Solvable potentials from below for a cosh-type well on the line

(a) A particle on the line has H = −d²/dx² + V with V = (1/2) cosh⁴x − 16 sech²x (ħ²/2m = 1). E₀ < E₁ < … are its levels among even states. Bound the first levels from below, each by its own solvable potential, and enclose the spacing E₁ − E₀.
(b) As in (a), with V = cosh⁴x − 16 sech²x.

Bounds are rounded outwards (lower ones down, upper ones up). Percentages and bounds on E₁ − E₀ come from the rounded numbers as printed.

(a) Put y = sech²x ∈ (0, 1], so that y′ = −2y tanh x, tanh²x = 1 − y and V = 1/(2y²) − 16y.

By the min–max principle, V ≥ V₀ + C everywhere puts each level at least C above the matching level of V₀. The best V₀ can differ for each n.

Level n = 0. The Pöschl–Teller potential V₀ = −154y/9 has levels eₙ = −(11/3 − 2n)² for n < 11/6, and a continuum from 0. Since
  y²(V − V₀ − 158/99) = 1/2 − 158y²/99 + 10y³/9 = (y − 9/10)²(40/99 + 10y/9) + (19/110)(1 − y) ≥ 0
min–max gives E₀ ≥ −121/9 + 158/99 = −391/33.

Level n = 1. The Pöschl–Teller potential V₀ = −99y/4 has levels eₙ = −(9/2 − 2n)² for n < 9/4, and a continuum from 0. Since
  y²(V − V₀ − 19/3) = 1/2 − 19y²/3 + 35y³/4 = (y − 1/2)²(37/32 + 35y/4) + (121/96)(y − 9/22)² ≥ 0
min–max gives E₁ ≥ −25/4 + 19/3 = 1/12.

Level n = 2. The Pöschl–Teller potential V₀ = −42y has levels eₙ = −(6 − 2n)² for n < 3, and a continuum from 0. Since
  y²(V − V₀ − 13) = 1/2 − 13y² + 26y³ = (y − 1/3)²(13/3 + 26y) + 1/54 ≥ 0
min–max gives E₂ ≥ −4 + 13 = 9.

Upper bounds. The eigenvalues of H on any two-dimensional subspace, its Ritz values, lie above E₀ and E₁ in turn. Take φ = sech⁴x and the orthogonal χ = (y − 8/9)φ. Matrix elements are taken as (g, Hh) = ∫(g′h′ + Vgh). Averaging over the normalized φ², ⟨yⁿ⁺¹⟩/⟨yⁿ⟩ = 2(n + 4)/(2n + 9), so ⟨1/y²⟩ = 35/24, ⟨1/y⟩ = 7/6, ⟨y⟩ = 8/9, ⟨y²⟩ = 80/99 and ⟨y³⟩ = 320/429. Then
  (φ, Hφ) = ⟨1/(2y²) + 16 − 32y⟩ = 35/48 + 16 − 256/9 = −1687/144
  (φ, Hχ) = ⟨−4/(9y²) + 1/(2y) − 128/9 + 472y/9 − 40y²⟩ = −35/54 + 7/12 − 128/9 + 3776/81 − 3200/99 = 25/3564
  (χ, Hχ) = ⟨32/(81y²) − 8/(9y) + 2129/162 − 5504y/81 + 964y²/9 − 52y³⟩ = 140/243 − 28/27 + 2129/162 − 44032/729 + 77120/891 − 1280/33 = 755/16038
  ‖χ‖² = ⟨64/81 − 16y/9 + y²⟩ = 64/81 − 128/81 + 80/99 = 16/891
The Ritz values solve (E + 1687/144)(E − 755/288) = 625/228096, so E₀ ≤ −291/64 − √((4129/576)² + 625/228096) < −11.71 and E₁ ≤ −291/64 + √((4129/576)² + 625/228096) < 2.63.

So −11.85 ≤ E₀ ≤ −11.71 and 0.08 ≤ E₁ ≤ 2.63, which gives 11.79 ≤ E₁ − E₀ ≤ 14.48. Numerically (not certified) the levels are −11.726, 1.846 and 16.240, so the lower bounds −11.85, 0.08 and 9.00 miss by 0.91%, 13% and 53% of the first spacing.

(b) Put y = sech²x ∈ (0, 1], so that y′ = −2y tanh x, tanh²x = 1 − y and V = 1/y² − 16y.

Level n = 0. The Pöschl–Teller potential V₀ = −667y/36 has levels eₙ = −(23/6 − 2n)² for n < 23/12, and a continuum from 0. Since
  y²(V − V₀ − 7/2) = 1 − 7y²/2 + 91y³/36 = (91/36)y(y − 9/10)² + (21/20)(y − 39/40)² + 59/32000 ≥ 0
min–max gives E₀ ≥ −529/36 + 7/2 = −403/36.

Level n = 1. The Pöschl–Teller potential V₀ = −30y has levels eₙ = −(5 − 2n)² for n < 5/2, and a continuum from 0. Since
  y²(V − V₀ − 87/8) = 1 − 87y²/8 + 14y³ = (y − 1/2)²(2 + 14y) + (9/8)(y − 2/3)² ≥ 0
min–max gives E₁ ≥ −9 + 87/8 = 15/8.

Level n = 2. The Pöschl–Teller potential V₀ = −56y has levels eₙ = −(7 − 2n)² for n < 7/2, and a continuum from 0. Since
  y²(V − V₀ − 22) = 1 − 22y² + 40y³ = 40y(y − 3/8)² + 8(y − 45/128)² + 23/2048 ≥ 0
min–max gives E₂ ≥ −9 + 22 = 13.

Upper bounds. Take φ = sech⁴x and the orthogonal χ = (y − 8/9)φ. Averaging over the normalized φ², ⟨yⁿ⁺¹⟩/⟨yⁿ⟩ = 2(n + 4)/(2n + 9), so ⟨1/y²⟩ = 35/24, ⟨1/y⟩ = 7/6, ⟨y⟩ = 8/9, ⟨y²⟩ = 80/99 and ⟨y³⟩ = 320/429. Then
  (φ, Hφ) = ⟨1/y² + 16 − 32y⟩ = 35/24 + 16 − 256/9 = −791/72
  (φ, Hχ) = ⟨−8/(9y²) + 1/y − 128/9 + 472y/9 − 40y²⟩ = −35/27 + 7/6 − 128/9 + 3776/81 − 3200/99 = −103/1782
  (χ, Hχ) = ⟨64/(81y²) − 16/(9y) + 1105/81 − 5504y/81 + 964y²/9 − 52y³⟩ = 280/243 − 56/27 + 1105/81 − 44032/729 + 77120/891 − 1280/33 = 691/8019
  ‖χ‖² = ⟨64/81 − 16y/9 + y²⟩ = 64/81 − 128/81 + 80/99 = 16/891
The Ritz values solve (E + 791/72)(E − 691/144) = 10609/57024, so E₀ ≤ −99/32 − √((2273/288)² + 10609/57024) < −10.99 and E₁ ≤ −99/32 + √((2273/288)² + 10609/57024) < 4.82.

So −11.20 ≤ E₀ ≤ −10.99 and 1.87 ≤ E₁ ≤ 4.82, which gives 12.86 ≤ E₁ − E₀ ≤ 16.02. Numerically (not certified) the levels are −11.023, 4.146 and 21.133, so the lower bounds −11.20, 1.87 and 13.00 miss by 1.2%, 15% and 54% of the first spacing.